Raising a lower bound with T1 and T2 operators, a few at a time: 5 electrons in 6 orbitals of SiN at 2.60 Å

SiN, with its nuclei 2.60 Å apart along z. We keep 5 electrons in 6 localized ROHF/cc-pVDZ orbitals of the doublet, and freeze the other 16. Filled in the mean field: 1 = πx(Si–N), 2 = πy(Si–N). Half filled: 3 = σ(Si–N). Empty: 4 = πx*(Si–N), 5 = πy*(Si–N), 6 = σ*(Si–N).

Let a_p and b_p remove an up and a down electron from orbital p, and E_pq = a_p†a_q + b_p†b_q. Then H = Σ h_pq E_pq + ½ Σ (pq|rs) (E_pq E_rs − δ_qr E_ps) is defined by these rounded integrals, with h_pq = h_qp and (pq|rs) = (qp|rs) = (rs|pq). Any others are set to zero. That can drop small repulsion integrals, apart from their mean field, which we add to h. With that and the rounding, this H is only a model of the active space. Energies are in millihartree.
h11 = −1792, h22 = −1792, h33 = −2116, h44 = −1515, h55 = −1515, h66 = −1344, h14 = 476, h25 = 476, h36 = 259
(11|11) = 393, (11|22) = 361, (11|33) = 426, (11|44) = 340, (11|55) = 315, (11|66) = 291, (22|22) = 393, (22|33) = 426, (22|44) = 315, (22|55) = 340, (22|66) = 291, (33|33) = 586, (33|44) = 346, (33|55) = 346, (33|66) = 310, (44|44) = 341, (44|55) = 312, (44|66) = 311, (55|55) = 341, (55|66) = 311, (66|66) = 363
(12|12) = 16, (13|13) = 21, (14|14) = 148, (15|15) = 12, (16|16) = 12, (23|23) = 21, (24|24) = 12, (25|25) = 148, (26|26) = 12, (34|34) = 13, (35|35) = 13, (36|36) = 72, (45|45) = 14, (46|46) = 16, (56|56) = 16
(11|14) = −116, (11|25) = −102, (11|36) = −66, (22|14) = −102, (22|25) = −116, (22|36) = −66, (33|14) = −169, (33|25) = −169, (33|36) = −128, (44|14) = −35, (44|25) = −35, (44|36) = −23, (55|14) = −35, (55|25) = −35, (55|36) = −23, (66|14) = 13, (66|25) = 13, (66|36) = 16
(12|15) = −7, (12|24) = −7, (12|45) = 13, (13|16) = −3, (13|34) = −13, (13|46) = 9, (14|25) = 125, (14|36) = 84, (15|24) = 12, (16|34) = 7, (16|46) = 6, (23|26) = −3, (23|35) = −13, (23|56) = 9, (25|36) = 84, (26|35) = 7, (26|56) = 6

E₀ is the lowest energy of this finite-basis H for 5 electrons with total spin 1/2. ⟨H⟩ is linear in the moments γ_pq = ⟨E_pq⟩ and Γ(pq|rs) = ⟨E_pq E_rs⟩ − δ_qr γ_ps, the spin-free one- and two-electron reduced density matrices (RDMs). As H is real, we can take the state to be real, with γ_pq = γ_qp and Γ(pq|rs) = Γ(rs|pq) = Γ(qp|sr). Minimizing ⟨H⟩ over all values of the moments that meet a chosen set of necessary conditions is a semidefinite program, and gives a lower bound (the variational 2-RDM method, or bootstrap).

Our operators are the excitations E_pq, the triplet excitations M_pq = √6 b_p†a_q, the singlet pairs S_pq = b_q a_p + b_p a_q, the triplet pairs T_pq = √6 a_q a_p, the hole pairs S† and T†, and c_p = √2 a_p and c†. The square roots only clear fractions. Averaging a state over all directions of its spin leaves γ and Γ unchanged, so we always do so, for trial states too. Then γ and Γ determine the averages of our operators' products, through ⟨a_p†a_q⟩ = γ_pq/2, ⟨a_p†b_r†b_s a_q⟩ = [2Γ(pq|rs) + Γ(ps|rq)]/6 and ⟨a_p†a_r†a_s a_q⟩ = [Γ(pq|rs) − Γ(ps|rq)]/6, and the same with a and b exchanged.

The N-representability conditions that we impose are:
- Sum rules, two for the number of electrons and one for the total spin: Σ γ_pp = 5, Σ_r Γ(pq|rr) = 4γ_pq and Σ Γ(pq|qp) = −4.
- The square O†O has ⟨O†O⟩ ≥ 0 for every real combination O of the operators in a chosen basis, so that their moment matrix ⟨A†B⟩ is positive semidefinite. It has a block for each type of operator, and the constant 1 counts as type E. Complete blocks give the P (S, T), Q (S†, T†) and G (E, M) conditions.

For a cubic operator O, the three-body terms cancel in the anticommutator {O†, O} = O†O + OO†, which we take as its square. So ⟨{O†, O}⟩ ≥ 0 is one more condition on the same moments (Erdahl). Cubic operators in the basis get blocks of their own, with entries ⟨{A†, B}⟩. The blocks Ec and Ma hold the products E_pq c_r (spin 1/2) and M_pq a_r (spin 3/2), and if complete they give the T2 condition. Sc and Ta hold S_pq c_r (spin 1/2) and T_pq a_r (spin 3/2), and give T1. Not all are independent, as S_pq c_r + S_qr c_p + S_rp c_q = 0.

This H is small enough to diagonalize, so we do that first. To make a trial state, we take the main kets of the exact lowest state, and optimize and round their amplitudes. This trial state, which we don't normalize, gives an upper bound. In its kets, pq creates the singlet pair a_p†b_q† + a_q†b_p†, pp creates a_p†b_p†, and a lone p creates a_p†.
ψ = 100|11 33 2⟩ − 53|33 44 2⟩ + 51|11 36 2⟩ − 47|11 33 5⟩ − 41|24 33 1⟩ − 29|36 44 2⟩ + 27|33 44 5⟩ + 25|33 45 1⟩ − 21|11 36 5⟩ + 20|11 23 6⟩ + 19|26 34 1⟩ − 17|11 66 2⟩ − 17|12 46 3⟩ + 15|44 66 2⟩ + 14|36 44 5⟩ + 13|11 56 3⟩ − 13|23 44 6⟩ + 13|36 45 1⟩ − 11|13 46 5⟩ + 10|11 66 5⟩ + 10|24 66 1⟩ − 10|44 66 5⟩ − 9|44 56 3⟩ − 7|45 66 1⟩ + 3|14 56 3⟩ − 2|11 44 2⟩ − 2|11 55 2⟩ + 2|14 23 6⟩ − 2|14 33 5⟩ − 2|33 66 2⟩ + |14 66 5⟩
Its energy is U ≈ −5672.218. The orbitals hold 1.38, 0.75, 1.60, 0.62, 0.25 and 0.40 electrons. By the gap we mean U minus the lower bound, and by a gain or loss a rise or fall of the lower bound. We also use E₀ to judge our progress and decide when to stop.

We start with every linear and quadratic operator in the basis. The bound is then −5692.12.

At each step we look for single operators or small groups that would rule out the current minimizer, and shortlist them, mainly by cheap estimates that use ψ. We try each candidate by solving again, and keep the one that raises the bound most per operator. Those that we show or work through are picked afterwards: the winner, and a sample that favours large gains and violations. Choices are made before rounding, and ties or very near ties are broken arbitrarily. Gains, losses and computed bounds follow from the rounded gaps, so a very small gain or loss shows as zero. Moments, matrix entries, weights and other diagnostics are each rounded from unrounded values, so they can disagree in the last digits, or show as zero when small. Numbers are computed in floating point unless they are called proved. Proved bounds are rounded outwards, and the windows between them come from the printed numbers. By the minimizer we mean the optimal moments, taken near their analytic centre if they aren't unique.

The dual solution is a certificate: it writes ⟨H⟩ as the bound plus nonnegative terms, such as weighted squares. A term's slack is its value in ψ, so the slacks add up to the gap and show where the bound, or ψ, falls short. In a tight certificate, an operator's square can therefore have a large weight only if the operator nearly annihilates ψ. A certificate's split into squares isn't unique, so squares that we quote in different places can come from different splits. If a square averages to −v at the minimizer, forcing it up to zero should raise the bound by about kv²/2, where k is its stiffness. A new operator often gains more than that, since it allows other squares too. One extra solve gives the stiffness of every square: 1/k = gᵀ(∇²Φ)⁻¹g, where g is the gradient of that average with respect to the independent moments, and Φ = −μ Σ log det is the interior-point solver's barrier, summed over the blocks and scalar inequalities, at the central path's point with μ = gap/200.

Step 1. The gap is 19.90. We try 19 candidates, and show 9.
Slack in each block or other part of the certificate, leaving out any that rounds to zero: E 11.6, M 2.5, S 1.7, S† 0.8, T 3.3.
(a) The minimizer has γ25 = −0.14 (−0.43 in ψ; coefficient 952 in ⟨H⟩, counting every term with this moment) and Γ(35|53) = −0.37 (−0.24 in ψ; coefficient 13 in ⟨H⟩). For A = E53c6, B = E23c6 and C = E53c3,
⟨{A†, A}⟩ = 2γ55 + Γ(33|66) + 2Γ(35|53) − Γ(55|66) = 0.12
⟨{A†, B}⟩ = 2γ25 + 2Γ(23|35) − Γ(25|66) = 0.23, ⟨{B†, B}⟩ = 2γ22 − Γ(22|66) + 2Γ(23|32) + Γ(33|66) = 0.25
⟨{A†, C}⟩ = Γ(33|36) − Γ(35|56) − Γ(36|55) = 0.42, ⟨{B†, C}⟩ = −Γ(25|36) − Γ(26|35) = 0.33, ⟨{C†, C}⟩ = γ55 + Γ(33|33) − Γ(33|55) = 0.98
So O = A − 0.4B − 0.3C has ⟨{O†, O}⟩ = −0.11, against 0.046 in ψ.
Adding E23c6, E53c3 and E53c6 would give the enlarged matrix the lowest eigenvalue −0.091, whose eigenvector's square has stiffness 61, which suggests a gain of 0.25. They gain 0.18, though none of them helps alone.
(b) The minimizer has γ22 = 1.172 (0.75 in ψ), γ25 = −0.141, γ55 = 0.397, Γ(22|22) = 0.719, Γ(22|25) = 0.093, Γ(22|55) = 0.093, Γ(25|55) = −0.054 and Γ(55|55) = 0.18. For O = S22c5 + 0.5 S55c2,
⟨{O†, O}⟩ = [8 − 8γ22 − 4γ55 + 4Γ(22|22) + 4Γ(22|55)] + 0.25[8 − 4γ22 − 8γ55 + 4Γ(22|55) + 4Γ(55|55)] + [4γ25 − 4Γ(22|25) − 4Γ(25|55)] = 0.284 + 0.307 − 0.720 = −0.129, against 0.053 in ψ.
Adding S22c5 and S55c2 would give eigenvalue −0.10 and stiffness 14, so we expect 0.07. They gain 0.06, though neither helps alone.
(c) The minimizer has γ66 = 0.32 (0.40 in ψ) and Γ(13|61) = −0.07 (−0.24 in ψ; coefficient −6 in ⟨H⟩). For A = M63a6, B = M11a6 and C = M22a6,
⟨{A†, A}⟩ = 3γ66 − Γ(33|66) − 2Γ(36|63) − 3Γ(66|66) = 0.076
⟨{A†, B}⟩ = −Γ(11|36) − 2Γ(13|61) = −0.26, ⟨{B†, B}⟩ = 3γ11 − 3Γ(11|11) − Γ(11|66) − 2Γ(16|61) = 1.24
⟨{A†, C}⟩ = −Γ(22|36) − 2Γ(23|62) = −0.26, ⟨{B†, C}⟩ = −Γ(11|22) − 2Γ(12|21) = −0.14, ⟨{C†, C}⟩ = 3γ22 − 3Γ(22|22) − Γ(22|66) − 2Γ(26|62) = 1.24
So O = A + 0.2B + 0.2C has ⟨{O†, O}⟩ = −0.044, against 0.20 in ψ.
Adding M11a6, M22a6 and M63a6 would give eigenvalue −0.045 and stiffness 39, so we expect 0.04. They gain 0.02, though none of them helps alone.
Gains from other candidates: E13c6, E43c3 and E43c6 → 0.18; E13c6 and E43c6 → 0.10; E23c6 and E53c6 → 0.10; E53c3 and E53c6 → 0.01; S11c4 and S44c1 → 0.06; S33c6 → 0.44.
We keep S33c6, which takes three electrons from σ(Si–N) and σ*(Si–N).

Step 2. The gap is 19.46. We try 42 candidates, and show 7.
Gains from some candidates: M11a6, M22a6, M53a5 and M63a6 → 0.19; S13c4 → 0.05; S13c6, S16c3 and S33c4 → 0.10; S13c6, S16c3, S33c4 and S34c6 → 0.66; S13c6 and S34c6 → 0.06; S23c5 → 0.05; S44c6 → 0.04.
A larger group can help where its members can't. So when progress is slow, we may also add many of a block's operators at once, and repeatedly drop those that the certificate needs least. Of the groups along the way that are small enough for one step (never over 14) and keep over 15% of the gain that the pruning starts with, we take the one that gains most per operator. Blocks that are hardly violated or lack fewer than four operators are left out. A dash means that the operators added gain too little to be worth pruning, or that pruning left no such group. In blocks Ec, Ma and Sc the pruning starts from only 64 of the missing operators.
block | lowest eigenvalue if complete | missing operators | gain from all | group left by pruning | its gain | per operator
Ec | −0.14 | 216 | 8.97 | E11c6, E14c3, E22c6, E25c3, E33c6, E36c6, E41c3, E43c4, E52c3, E53c5, E63c6, E66c3 | 0.67 | 0.056
Ma | −0.19 | 90 | 3.24 | M11a4, M11a5, M22a4, M22a5, M32a6, M41a4, M42a4, M51a5, M52a5, M61a3, M61a6, M62a3, M62a6, M63a5 | 0.53 | 0.038
Sc | −0.20 | 89 | 6.62 | S13c6, S23c6, S33c4, S33c5, S34c6, S35c6, S46c3, S56c3 | 1.62 | 0.20
We keep S13c6, S23c6, S33c4, S33c5, S34c6, S35c6, S46c3 and S56c3.

Step 3. The gap is 17.84. We try 41 candidates, and show 13.
Terms with most slack, taking at most one from each block: the square of E25 + 0.95 E36 + 0.95 E14 + 0.81 E66 + … with weight 79 has 5.5; the square of M36 − 0.95 M66 − 0.74 M44 − 0.74 M55 + … with weight 3.7 has 2.1; the square of T36 + 0.37 T14 + 0.37 T25 with weight 7.1 has 1.5.
(a) The minimizer has Γ(11|33) = 1.83 (2.26 in ψ). For A = S13c6, B = S16c3 and C = S33c4,
⟨{A†, A}⟩ = 4 − 2γ11 − 2γ33 − 2γ66 + 2Γ(11|33) + Γ(11|66) + 2Γ(13|31) + Γ(33|66) = 0.29
⟨{A†, B}⟩ = −2 + γ11 + γ33 + γ66 − Γ(11|33) − Γ(11|66) − Γ(13|31) − Γ(16|61) + Γ(36|63) = 0.23, ⟨{B†, B}⟩ = 4 − 2γ11 − 2γ33 − 2γ66 + Γ(11|33) + 2Γ(11|66) + 2Γ(16|61) + Γ(33|66) = 0.35
⟨{A†, C}⟩ = 2Γ(13|64) = −0.50, ⟨{B†, C}⟩ = −2Γ(13|64) − 2Γ(14|63) = 0.16, ⟨{C†, C}⟩ = 8 − 8γ33 − 4γ44 + 4Γ(33|33) + 4Γ(33|44) = 1.08
So O = A − 0.7B + 0.5C has ⟨{O†, O}⟩ = −0.20, against 0.10 in ψ.
Adding S16c3 would give eigenvalue −0.11 and stiffness 25, so we expect 0.15. It gains 0.32.
(b) The minimizer has Γ(33|33) = 1.22 (1.27 in ψ) and Γ(33|66) = 0.28 (0.33 in ψ). For A = S33c6 and B = S23c5,
⟨{A†, A}⟩ = 8 − 8γ33 − 4γ66 + 4Γ(33|33) + 4Γ(33|66) = 0
⟨{A†, B}⟩ = 2Γ(23|56) = −0.089, ⟨{B†, B}⟩ = 4 − 2γ22 − 2γ33 − 2γ55 + 2Γ(22|33) + Γ(22|55) + 2Γ(23|32) + Γ(33|55) = 0.22
So O = A + 0.4B has ⟨{O†, O}⟩ = −0.036, against 0.028 in ψ.
Adding S23c5 would give eigenvalue −0.031 and stiffness 89, so we expect 0.04. It gains 0.07.
Gains from other candidates: E13c6, E16c3 and E46c6 → 0.02; E23c6, E26c3 and E56c6 → 0.02; M43a4, M53a5 and M63a6 → 0.06; S11c4 → 0.02; S11c4 and S44c1 → 0.25; S22c5 and S55c2 → 0.25; S25c3 → 0.04; S26c3 → 0.32; S36c1 → 0.32; S36c2 → 0.32; S66c3 → 0.06.
We keep S16c3, which takes three electrons from πx(Si–N), σ(Si–N) and σ*(Si–N).

Step 4. The gap is 17.52. We try 32 candidates, and show 9.
(a) The minimizer has Γ(11|11) = 0.609 (1.14 in ψ), γ14 = −0.144 (0.08 in ψ; coefficient 952 in ⟨H⟩), γ11 = 1.159, γ44 = 0.382, Γ(11|14) = 0.065, Γ(11|44) = 0.111, Γ(14|44) = −0.041 and Γ(44|44) = 0.16. For O = S11c4 + 0.4 S44c1,
⟨{O†, O}⟩ = [8 − 8γ11 − 4γ44 + 4Γ(11|11) + 4Γ(11|44)] + 0.16[8 − 4γ11 − 8γ44 + 4Γ(11|44) + 4Γ(44|44)] + 0.8[4γ14 − 4Γ(11|14) − 4Γ(14|44)] = 0.08 + 0.22 − 0.54 = −0.24, against 0.002 in ψ.
Adding S11c4 and S44c1 would give eigenvalue −0.22 and stiffness 12, so we expect 0.29. They gain 0.32, and separately they gain 0.02 and 0.01.
(b) The minimizer has Γ(23|32) = −0.93 (−0.72 in ψ; coefficient 21 in ⟨H⟩) and Γ(23|65) = −0.25 (−0.04 in ψ; coefficient 18 in ⟨H⟩). For A = E23c6, B = E56c6 and C = E26c3,
⟨{A†, A}⟩ = 2γ22 − Γ(22|66) + 2Γ(23|32) + Γ(33|66) = 0.32
⟨{A†, B}⟩ = Γ(23|65) = −0.250, ⟨{B†, B}⟩ = γ55 − Γ(55|66) + Γ(66|66) = 0.32
⟨{A†, C}⟩ = −γ22 − Γ(23|32) − Γ(26|62) + Γ(36|63) = 0.204, ⟨{B†, C}⟩ = −Γ(23|65) − Γ(25|63) = 0.09, ⟨{C†, C}⟩ = 2γ22 − Γ(22|33) + 2Γ(26|62) + Γ(33|66) = 0.34
So O = A + 0.9B − 0.7C has ⟨{O†, O}⟩ = −0.10, against 0.15 in ψ.
Adding E23c6, E26c3 and E56c6 would give eigenvalue −0.044 and stiffness 16, so we expect 0.02. They gain 0.03, though none of them helps alone.
(c) The minimizer has γ22 = 1.16 (0.75 in ψ) and Γ(23|32) = −0.93 (−0.72 in ψ; coefficient 21 in ⟨H⟩). For A = S23c6, B = S26c3 and C = S33c5,
⟨{A†, A}⟩ = 4 − 2γ22 − 2γ33 − 2γ66 + 2Γ(22|33) + Γ(22|66) + 2Γ(23|32) + Γ(33|66) = 0.28
⟨{A†, B}⟩ = −2 + γ22 + γ33 + γ66 − Γ(22|33) − Γ(22|66) − Γ(23|32) − Γ(26|62) + Γ(36|63) = 0.22, ⟨{B†, B}⟩ = 4 − 2γ22 − 2γ33 − 2γ66 + Γ(22|33) + 2Γ(22|66) + 2Γ(26|62) + Γ(33|66) = 0.30
⟨{A†, C}⟩ = 2Γ(23|65) = −0.50, ⟨{B†, C}⟩ = −2Γ(23|65) − 2Γ(25|63) = 0.17, ⟨{C†, C}⟩ = 8 − 8γ33 − 4γ55 + 4Γ(33|33) + 4Γ(33|55) = 1.12
So O = A − 0.7B + 0.5C has ⟨{O†, O}⟩ = −0.22, against 0.15 in ψ.
Adding S26c3 would give eigenvalue −0.12 and stiffness 23, so we expect 0.17. It gains 0.36.
Gains from other candidates: M43a4, M53a5 and M63a6 → 0.01; S14c3 → 0.03; S22c5 → 0.02; S33c2 → 0.18; S36c2 → 0.36; S55c6 → 0.05.
We keep S26c3, which takes three electrons from πy(Si–N), σ(Si–N) and σ*(Si–N).

Step 5. The gap is 17.16. We try 36 candidates, and show 9.
(a) The minimizer has Γ(11|33) = 1.84 (2.26 in ψ) and Γ(33|44) = 0.57 (0.95 in ψ). For A = S13c6, B = S16c3, C = S33c4 and D = S66c1,
⟨{A†, A}⟩ = 4 − 2γ11 − 2γ33 − 2γ66 + 2Γ(11|33) + Γ(11|66) + 2Γ(13|31) + Γ(33|66) = 0.357
⟨{A†, B}⟩ = −2 + γ11 + γ33 + γ66 − Γ(11|33) − Γ(11|66) − Γ(13|31) − Γ(16|61) + Γ(36|63) = 0.096, ⟨{B†, B}⟩ = 4 − 2γ11 − 2γ33 − 2γ66 + Γ(11|33) + 2Γ(11|66) + 2Γ(16|61) + Γ(33|66) = 0.456
⟨{A†, C}⟩ = 2Γ(13|64) = −0.548, ⟨{B†, C}⟩ = −2Γ(13|64) − 2Γ(14|63) = 0.194, ⟨{C†, C}⟩ = 8 − 8γ33 − 4γ44 + 4Γ(33|33) + 4Γ(33|44) = 1.143
⟨{A†, D}⟩ = 2γ36 − 2Γ(11|36) − 2Γ(13|61) − 2Γ(36|66) = 0.180, ⟨{B†, D}⟩ = 2γ36 + 2Γ(13|61) − 2Γ(36|66) = 0.841, ⟨{C†, D}⟩ = 0, ⟨{D†, D}⟩ = 8 − 4γ11 − 8γ66 + 4Γ(11|66) + 4Γ(66|66) = 2.57
So O = A − 0.8B + 0.6C + 0.2D has ⟨{O†, O}⟩ = −0.031, against 0.13 in ψ.
Adding S66c1 would give eigenvalue −0.028 and stiffness 210, so we expect 0.08. It gains 0.21.
(b) The minimizer has γ11 = 1.15 (1.38 in ψ). For A = E13c6, B = E46c6 and C = E16c3,
⟨{A†, A}⟩ = 2γ11 − Γ(11|66) + 2Γ(13|31) + Γ(33|66) = 0.312
⟨{A†, B}⟩ = Γ(13|64) = −0.2739, ⟨{B†, B}⟩ = γ44 − Γ(44|66) + Γ(66|66) = 0.339
⟨{A†, C}⟩ = −γ11 − Γ(13|31) − Γ(16|61) + Γ(36|63) = 0.118, ⟨{B†, C}⟩ = −Γ(13|64) − Γ(14|63) = 0.097, ⟨{C†, C}⟩ = 2γ11 − Γ(11|33) + 2Γ(16|61) + Γ(33|66) = 0.411
So O = A + 0.9B − 0.5C has ⟨{O†, O}⟩ = −0.0090, against 0.080 in ψ.
Adding E13c6, E16c3 and E46c6 would give eigenvalue −0.0046 and stiffness 23, so we expect less than 0.01. They gain 0.00.
Gains from other candidates: S11c4 → 0.01; S11c4 and S44c1 → 0.30; S12c4 → 0.03; S22c5 and S55c2 → 0.30; S25c3 → 0.02; S34c1 → 0.02; S66c2 → 0.21.
We keep S66c1, which takes three electrons from πx(Si–N) and σ*(Si–N). The new certificate has S66c1 in the square of S13c6 − 0.63 S34c6 + 0.37 S33c4 − 0.31 S16c3 + 0.1 S66c1 + …, with weight 7.9, and its cross terms with S66c1 supply −4.2 of the coefficient −6 of Γ(13|61) in ⟨H⟩.

Step 6. The gap is 16.95. We try 32 candidates, and show 8.
(a) The minimizer has Γ(33|66) = 0.25 (0.33 in ψ). For A = S33c6 and B = S34c1,
⟨{A†, A}⟩ = 8 − 8γ33 − 4γ66 + 4Γ(33|33) + 4Γ(33|66) = 0
⟨{A†, B}⟩ = 2Γ(16|43) = 0.032, ⟨{B†, B}⟩ = 4 − 2γ11 − 2γ33 − 2γ44 + Γ(11|33) + Γ(11|44) + 2Γ(33|44) + 2Γ(34|43) = 0.14
So O = A − 0.2B has ⟨{O†, O}⟩ = −0.0072, against 0.012 in ψ.
Adding S34c1 would give eigenvalue −0.0072 and stiffness 140, so we expect less than 0.01. It gains 0.01.
(b) The minimizer has Γ(11|11) = 0.614 (1.14 in ψ), γ14 = −0.137 (0.08 in ψ; coefficient 952 in ⟨H⟩), γ11 = 1.165, γ44 = 0.386, Γ(11|14) = 0.065, Γ(11|44) = 0.120, Γ(14|44) = −0.043 and Γ(44|44) = 0.16. For O = S11c4 + 0.4 S44c1,
⟨{O†, O}⟩ = [8 − 8γ11 − 4γ44 + 4Γ(11|11) + 4Γ(11|44)] + 0.16[8 − 4γ11 − 8γ44 + 4Γ(11|44) + 4Γ(44|44)] + 0.8[4γ14 − 4Γ(11|14) − 4Γ(14|44)] = 0.07 + 0.22 − 0.51 = −0.22, against 0.002 in ψ.
Adding S11c4 and S44c1 would give eigenvalue −0.21 and stiffness 11, so we expect 0.24. They gain 0.23, and separately they gain 0.00 and 0.00.
(c) The minimizer has γ22 = 1.15 (0.75 in ψ) and Γ(23|65) = −0.27 (−0.04 in ψ; coefficient 18 in ⟨H⟩). For A = S23c6, B = S26c3, C = S33c5 and D = S66c2,
⟨{A†, A}⟩ = 4 − 2γ22 − 2γ33 − 2γ66 + 2Γ(22|33) + Γ(22|66) + 2Γ(23|32) + Γ(33|66) = 0.352
⟨{A†, B}⟩ = −2 + γ22 + γ33 + γ66 − Γ(22|33) − Γ(22|66) − Γ(23|32) − Γ(26|62) + Γ(36|63) = 0.092, ⟨{B†, B}⟩ = 4 − 2γ22 − 2γ33 − 2γ66 + Γ(22|33) + 2Γ(22|66) + 2Γ(26|62) + Γ(33|66) = 0.459
⟨{A†, C}⟩ = 2Γ(23|65) = −0.540, ⟨{B†, C}⟩ = −2Γ(23|65) − 2Γ(25|63) = 0.198, ⟨{C†, C}⟩ = 8 − 8γ33 − 4γ55 + 4Γ(33|33) + 4Γ(33|55) = 1.144
⟨{A†, D}⟩ = 2γ36 − 2Γ(22|36) − 2Γ(23|62) − 2Γ(36|66) = 0.150, ⟨{B†, D}⟩ = 2γ36 + 2Γ(23|62) − 2Γ(36|66) = 0.847, ⟨{C†, D}⟩ = 0, ⟨{D†, D}⟩ = 8 − 4γ22 − 8γ66 + 4Γ(22|66) + 4Γ(66|66) = 2.52
So O = A − 0.8B + 0.6C + 0.2D has ⟨{O†, O}⟩ = −0.038, against 0.10 in ψ.
Adding S66c2 would give eigenvalue −0.038 and stiffness 170, so we expect 0.12. It gains 0.27.
Gains from other candidates: E13c6, E16c3 and E46c6 → 0.00; S11c6 → 0.02; S14c6 → 0.01; S22c5 and S55c2 → 0.26; S22c6 → 0.01.
We keep S66c2, which takes three electrons from πy(Si–N) and σ*(Si–N). To see why S26c3 and S66c2 go together, note that (S26c3)†|26 34 1⟩ = −(S66c2)†|24 33 1⟩. These kets have amplitudes 19 and −41 in ψ, so they cancel in the adjoint of S26c3 − 0.46 S66c2. Its square averages to 0.25 in ψ, against 0.67 for S26c3 alone. The new certificate has S66c2 in the square of S23c6 − 0.63 S35c6 + 0.38 S33c5 − 0.31 S26c3 + 0.11 S66c2 + …, with weight 7.9, and its cross terms with S66c2 supply −4.6 of the coefficient −6 of Γ(23|62) in ⟨H⟩.

At steps 1, 3 and 5 we also tried adding many operators at once and pruning them, but got no better small group. With 13 operators added, the bound is −5688.90 and the gap is 16.68. We stop here, after trying two more steps and undoing them, because they gain little per operator. The first one's best candidate, M11a6, M22a6, M43a4, M53a5 and M63a6, would gain 0.70, which is only 0.14 per operator. Adding many operators at once and pruning them gives no better small group.

To judge what completing one block would gain, we can add up kv²/2 over the negative eigenvectors that it would have at the last minimizer:
block | lowest eigenvalue | Σ kv²/2 | gain
Ec | −0.15 | 6.4 | 7.18
Ma | −0.17 | 2.9 | 2.75
Sc | −0.23 | 3.3 | 3.84
Ta | 0.059 | 0 | 0.00
Completing every cubic block would leave a gap of 8.35.

Call an orbital full if it holds over 1.5 electrons in ψ, empty if under 0.5, and otherwise half-full. This is what the bound loses when a whole class of operators is taken out of the basis, leaving aside the constant and any linear operators:
block | takes electrons from | puts them into | operators | loss
Sc | empty, full, half-full | – | 6 | 2.78
Sc | full, full, half-full | – | 1 | 1.11
Sc | empty, full, full | – | 2 | 1.75
Sc | empty, empty, full | – | 2 | 1.43
Sc | empty, empty, half-full | – | 2 | 0.48

The sum-of-squares certificate for the conditions that we chose, rounded to rational numbers and verified in exact arithmetic, proves E₀ ≥ −5688.90. These are some of its main squares:
weight | operator | slack
89 | E36 + 0.74 E14 + 0.74 E25 + 0.66 E66 + … | 4.5
34 | E14 + 0.84 E66 + 0.81 E25 − 1.07 + … | 2.6
6.8 | E24 − 0.98 E21 − 0.8 E54 + 0.33 E51 + … | 1.0
5.2 | S33† − 0.93 S14† − 0.93 S25† + 0.85 S11† + … | 0.4
7.9 | S13c6 − 0.63 S34c6 + 0.38 S33c4 − 0.31 S16c3 + … | 0.3
7.9 | S23c6 − 0.63 S35c6 + 0.38 S33c5 − 0.31 S26c3 + … | 0.2
Note that (S13c6)†|26 34 1⟩ = (S34c6)†|11 36 2⟩ and (S13c6)†|12 46 3⟩ = −(S34c6)†|11 36 2⟩. In ψ, |26 34 1⟩, |12 46 3⟩ and |11 36 2⟩ have amplitudes 19, −17 and 51, so they cancel in the adjoint of S13c6 − 0.71 S34c6. Its square averages to 0.061 in ψ, against 0.40 for S13c6 alone.
Note that (S23c6)†|11 36 5⟩ = −(S35c6)†|11 36 2⟩ and (S23c6)†|11 56 3⟩ = (S35c6)†|11 36 2⟩. In ψ, |11 36 5⟩, |11 56 3⟩ and |11 36 2⟩ have amplitudes −21, 13 and 51, so they cancel in the adjoint of S23c6 − 0.67 S35c6. Its square averages to 0.027 in ψ, against 0.12 for S23c6 alone.

With the trial state, we have proved −5688.90 ≤ E₀ ≤ −5672.21, a window of 16.69. Our earlier diagonalization gave E₀ ≈ −5672.68, so the lower bound is off by 16.22 and the upper by 0.47.